Saturation field of competing exchange on a five-coordinated trigonal net, J = (−1, 0.6, 1)

Spins 1/2 sit on an infinite five-coordinated trigonal net. Its 3D cell has six sites (A1 to A6), and A2(0,1,0) is A2 shifted by (0,1,0) cells. Each cell's 15 bonds form three symmetry classes:
class 1, J₁ = −1: A1–A2, A1–A2(0,1,0), A3–A6, A3–A6(1,0,0), A4–A5, A4–A5(1,1,0) (making chains)
class 2, J₂ = 0.6: A1–A5(0,1,−1), A2–A6(0,0,1), A3–A4 (making dimers)
class 3, J₃ = 1: A1–A4(−1,0,0), A1–A6, A2–A3, A2–A5, A3–A5(0,0,−1), A4–A6(1,0,1) (making chains)
H = Σ J Sᵢ·Sⱼ − h Σ Sᶻᵢ counts each bond once, with ħ = 1. Bound h*, the least h at which the fully polarized state is a ground state.

Bounds are rounded outwards (lower ones down, upper ones up), and a tiny safety margin can shift even round values. Gaps come from the printed bounds.

Let p₁, p₂, p₃ average the singlet projector Π = 1/4 − S·S by class, and n average ν = 1/2 − Sᶻ. A cell's energy exceeds the polarized state's by 6p₁ − 1.8 p₂ − 6p₃ + 6hn. Since 0 ≤ Πᵢⱼ ≤ νᵢ + νⱼ, and the antiferromagnetic couplings sum to 2.6 at A1, h* ≤ 2.6.

Give a magnon, or one flipped spin, the amplitudes u = −1, −1, 1, 1, 1, 1 on A1, A2, A3, A4, A5, A6, changing sign with each step along the third axis. A bond's Π is then (Δu)²/2, and by class Σ(Δu)² is 0, 0 and 6 × 2² = 24. So h* ≥ 24/(2 × 6) = 2.

This optimized state lies below the polarized one for h under its entry, by interval arithmetic.
state | h* ≥
one magnon, with Bloch phases (0°, 0°, 69°) per cell | 2.060
A search for compact bound states of two, three or four magnons found none that beats one magnon.

Spread the coefficients of 6p₁ − 1.8 p₂ − 6p₃ + 6hn over a cluster to make an operator W, perhaps with added terms whose weights cancel over equivalent places. If W ≥ 0, then summing its symmetry copies shows that no state lies below the polarized one, so h* ≤ h. Here is one of 12 clusters tried with tuned weights, the best trade-off of bound and simplicity in its size range:
I, a class-2 bond with four of its eight neighbours: A1, A5(0,1,−1), A6, A3(0,1,0), A2(0,1,0), A4(−1,0,−1)
The table has the best h at which a search by Newton's method certified each, to 0.001, with the number of free weights in brackets.
cluster | sites | equal weights | tuned weights | added pair terms | added three-site terms | gap relative to 2.060 | seconds
I | 6 | 2.251 | 2.061 (3) | 2.061 (5) | none free | 0.049% | 0.4

At h = 2.07, number the sites of I from 1 to 6 and share out these weights evenly:
Π, class 1, total 6: 6 over 1–5, 2–6
Π, class 2, total −1.8: −1.8 over 1–2
Π, class 3, total −6: −3 over 1–3, 2–4; −3 over 3–6, 4–5
ν, total 12.42: 4.4 over 1, 2; 5.42 over 3, 4; 2.6 over 5, 6
With 1 to 6 flipped spins, W's lowest levels are 0.0062, 0.26, 1.2, 3.1, 7.7, 12. Interval Cholesky factorization proves W ≥ 0.0062 outside the polarized state, where it vanishes, so h* ≤ 2.07. The table's 2.061 comes from a separate certificate at that h, with the weights tuned to seven decimals.

The best upper bound is the table's entry for I with tuned weights, whose certificate isn't printed. So 2.060 ≤ h* ≤ 2.061. The two sides are only 0.001 apart.